Delsarte–Yudin and Cohn–Woo three-point bounds for 52 particles on the sphere S⁴ with the Yukawa repulsion exp(−4r)/r

N = 52 classical particles lie on the unit sphere in ℝ⁵, and r is the chord between two. The energy E sums exp(−4r)/r over all 1326 pairs, and E₀ is its minimum.

Bounds are rounded outwards (lower ones down, upper ones up). The percentages that pairs and triples leave or close come from the printed bounds, and shares of the slack are rounded so that they add up.

Write exp(−4r)/r as f(t), with t = x·y = 1 − r²/2. The zonal polynomials of S⁴ are P₁ = t, P₂ = (5t² − 1)/4, P₃ = (7t³ − 3t)/4, P₄ = (21t⁴ − 14t² + 1)/8, P₅ = (33t⁵ − 30t³ + 5t)/8, P₆ = (429t⁶ − 495t⁴ + 135t² − 5)/64, … By the addition theorem, each structure factor S_k = 1 + (1/26) Σ_pairs P_k(t) is a sum of squares. For h = Σ c_k P_k,
E = 1352 c₀ − 26 h(1) + Σ_pairs (f − h) + 26 Σ_(k≥1) c_k S_k,
so E₀ ≥ 1352 c₀ − 26 h(1) if h ≤ f and c₁, c₂, … ≥ 0.

Where should h touch f? The uniform moments are ⟨t^j⟩ = 0, 1/5, 0, 3/35, 0, 1/21, 0, … If S₁ to S_m vanished, a particle's 51 partners would have Σ t^j = 52⟨t^j⟩ − 1 = −1, 47/5, −1, 121/35, −1, 31/21, −1, … up to j = m. Rule m, the Gauss or Radau quadrature for these sums, puts w partners at each root t of a polynomial. As f's derivatives are nonnegative, its Hermite interpolant there is an h ≤ f. Each has c_k ≥ 0, and proves E₀ ≥ 26 Σ w f. The last column is the rule's own 1 + Σ w P_(m+1)(t), which no real configuration can make negative. All entries are calculated from the unrounded t and w.
m | polynomial | t (w) | f(t) | lower bound | S_(m+1)
1 | 51t + 1 | −0.020 (51) | 0.002315 | 3.06 | −12
2 | (t + 1)(125t − 21) | −1 (8.19), 0.168 (42.81) | 0.0001677, 0.004452 | 4.99 | −12
3 | 115t² + 10t − 21 | −0.473 (24.08), 0.386 (26.92) | 0.0006077, 0.01073 | 7.88 | −4.3
4 | (t + 1)(147t² − 22t − 21) | −1 (2.25), −0.310 (27.49), 0.460 (21.26) | 0.0001677, 0.0009515, 0.01507 | 9.022 | −3.7
5 | 112t³ + 35t² − 38t − 5 | −0.704 (9.26), −0.123 (25.04), 0.515 (16.71) | 0.0003361, 0.001662, 0.01974 | 9.738 | −0.24
6 | (t + 1)(231t³ + 63t² − 77t − 9) | −1 (0.21), −0.679 (9.71), −0.111 (24.59), 0.517 (16.49) | 0.0001677, 0.0003577, 0.001727, 0.01999 | 9.763 | 3.4
At m = 7, 21t⁴ + 210t³ + 56t² − 70t − 9 has a root outside (−1, 1). Rule 6 has S₈ = 3.0, S₉ = −1.6, S₁₀ = 0.47, S₁₁ = 1.4, S₁₂ = 1.2. Imposing S_k ≥ 0 up to k = 22 gives 9.807.

For an explicit h of degree 5, round the nodes to −0.7, −0.7, −0.1, −0.1, 0.5, 0.5 (doubled where h is tangent). Calculated unrounded and shown to 6 decimals, f's divided differences are
order 0: 0.00034, 0.00034, 0.001787, 0.001787, 0.018316, 0.018316
order 1: 0.000837, 0.002412, 0.005632, 0.027548, 0.091578
order 2: 0.002626, 0.005366, 0.036527, 0.106718
order 3: 0.004566, 0.025968, 0.116985
order 4: 0.017835, 0.075848
order 5: 0.048344
h = 0.00034 + 0.000837(t + 0.7) + 0.002626(t + 0.7)² + 0.004566(t + 0.7)²(t + 0.1) + 0.017835(t + 0.7)²(t + 0.1)² + 0.048344(t + 0.7)²(t + 0.1)²(t − 0.5)
= 0.002405 + 0.006917t + 0.009946t² + 0.032135t³ + 0.071013t⁴ + 0.048344t⁵
= 0.010481 + 0.032199 P₁ + 0.045831 P₂ + 0.043476 P₃ + 0.027053 P₄ + 0.01172 P₅.
Here f − h = (t + 0.7)²(t + 0.1)²(t − 0.5)² f⁽⁶⁾(ξ)/720 ≥ 0, h(1) = 0.17076 and E₀ ≥ 9.73.

Could real particles follow rule 6? Call its shells A, B, C, D. The polynomials ℓ_a = Σ ℓ_ak P_k that are 1 on shell a and 0 on the others are −0.036 − 0.22 P₁ − 0.504 P₂ − 1.32 P₃, 0.2813 − 0.1612 P₁ + 2.1771 P₂ + 2.6196 P₃, 0.3747 − 0.7535 P₁ − 2.9289 P₂ − 1.8007 P₃, 0.38 + 1.1347 P₁ + 1.2558 P₂ + 0.5011 P₃. Sums of their products would be uniform averages, so a pair in shell c, at t, would carry 52 Σ ℓ_ak ℓ_bk P_k(t)/n_k − ℓ_a(1)δ_bc − ℓ_b(1)δ_ac triangles with the other sides a and b, where n_k = 1, 5, 14, 30 counts harmonics. The table uses the unrounded t and ℓ, and takes each triangle on one of its sides.
ab on c | Gram determinant | count
AA on A | −4 | 1.647
AB on A | −2.819 | −3.894
AC on A | −1.234 | 4.046
AD on A | −0.233 | −2.591
BB on A | −1.845 | 9.554
BC on A | −0.624 | −11.29
BD on A | −0.026 | 15.34
CC on A | −0.049 | 27.64
CD on A | −0.165 | 4.199
DD on A | −1.07 | −0.459
BB on B | −1.01 | −0.617
BC on B | −0.037 | 2.316
BD on B | 0.287 | 6.805
CC on B | 0.498 | 13.477
CD on B | 0.337 | 9.044
DD on B | −0.36 | 0.311
CC on C | 0.96 | 9.842
CD on C | 0.721 | 8.198
DD on C | 0.393 | 4.685
DD on D | 0.474 | 8.324
The count is negative for AB on A, AD on A, BC on A, DD on A and BB on B. The count is positive, although a negative determinant forbids the triangle, for AA on A, AC on A, BB on A, BD on A, CC on A, CD on A, BC on B and DD on B.

For three distinct particles x, y, z let u = x·y, v = x·z, p = y·z − uv and q = (1 − u²)(1 − v²). The zonal polynomials of the azimuths about x become Q₀ = 1, Q₁ = p, Q₂ = (4p² − q)/3, Q₃ = 2p³ − pq, Q₄ = (16p⁴ − 12p²q + q²)/5, Q₅ = (16p⁵ − 16p³q + 3pq²)/3, … Averaged over triples, M_k[i, j] = 50⟨u^i v^j Q_k⟩ + ⟨u^(i+j) (1 − u²)^k⟩ is positive semidefinite, by the same addition theorem, and the Gram determinant requires q ≥ p². A semidefinite program adds this up to total degree D, and interval arithmetic verifies its bound.
D | moments | nearest shells t (w) with w > 0.06, uncertified | lower bound | seconds
12 | 101 | −0.75 (6.5), −0.43 (6), −0.26 (3.4), −0.05 (19.2), 0.52 (15.9) | 9.813 | 0.9
14 | 146 | …, −0.3 (9), −0.04 (16.9), 0.16 (1), 0.52 (15.5), 0.61 (0.2) | 9.830 | 3.0
16 | 203 | …, −0.4 (6.4), −0.14 (14.2), 0.06 (7.8), 0.29 (0.5), 0.53 (15.2) | 9.848 | 25

The best of 1000 numerical descents has, numerically, 6 kinds of site (16 + 16 + 8 + 4 + 4 + 4), with t from −0.957 to 0.646. Its verified energy gives 9.848 ≤ E₀ ≤ 9.977. Pairs alone leave 1.7% of the upper bound. Triples close 3.5% of that at D = 12, 13.5% at D = 14 and 24.1% at D = 16, leaving 1.3%.

At D = 16 the gain over pairs (uncertified) falls to 95% without q ≥ p², 94% without M₀, 36% without M₁, 57% without M₂, 51% without M₃, 73% without M₄ and 71% without M₅. These tests don't cover the other constraints. S₁ to S₁₀ are 0, 0, 0, 0.0022, 0.00015, 0.34, 3.2, 1.8, 0.15, 0.37 in the relaxed optimum (where 0 means under 10⁻⁴) and 0, 0.0070, 0.00092, 0.026, 0.0032, 0.58, 3.0, 1.5, 0.20, 0.79 in the trial. On the trial, the certificate's slack comes from penalized triangles (34%), M₅ (20%), M₂ (16%), M₄ (11%), M₃ (9%), M₁ (7%) and smaller terms (3%). No pair's slack can exceed the gap, so interval bounds on it show that a ground state has every r ≥ 0.38.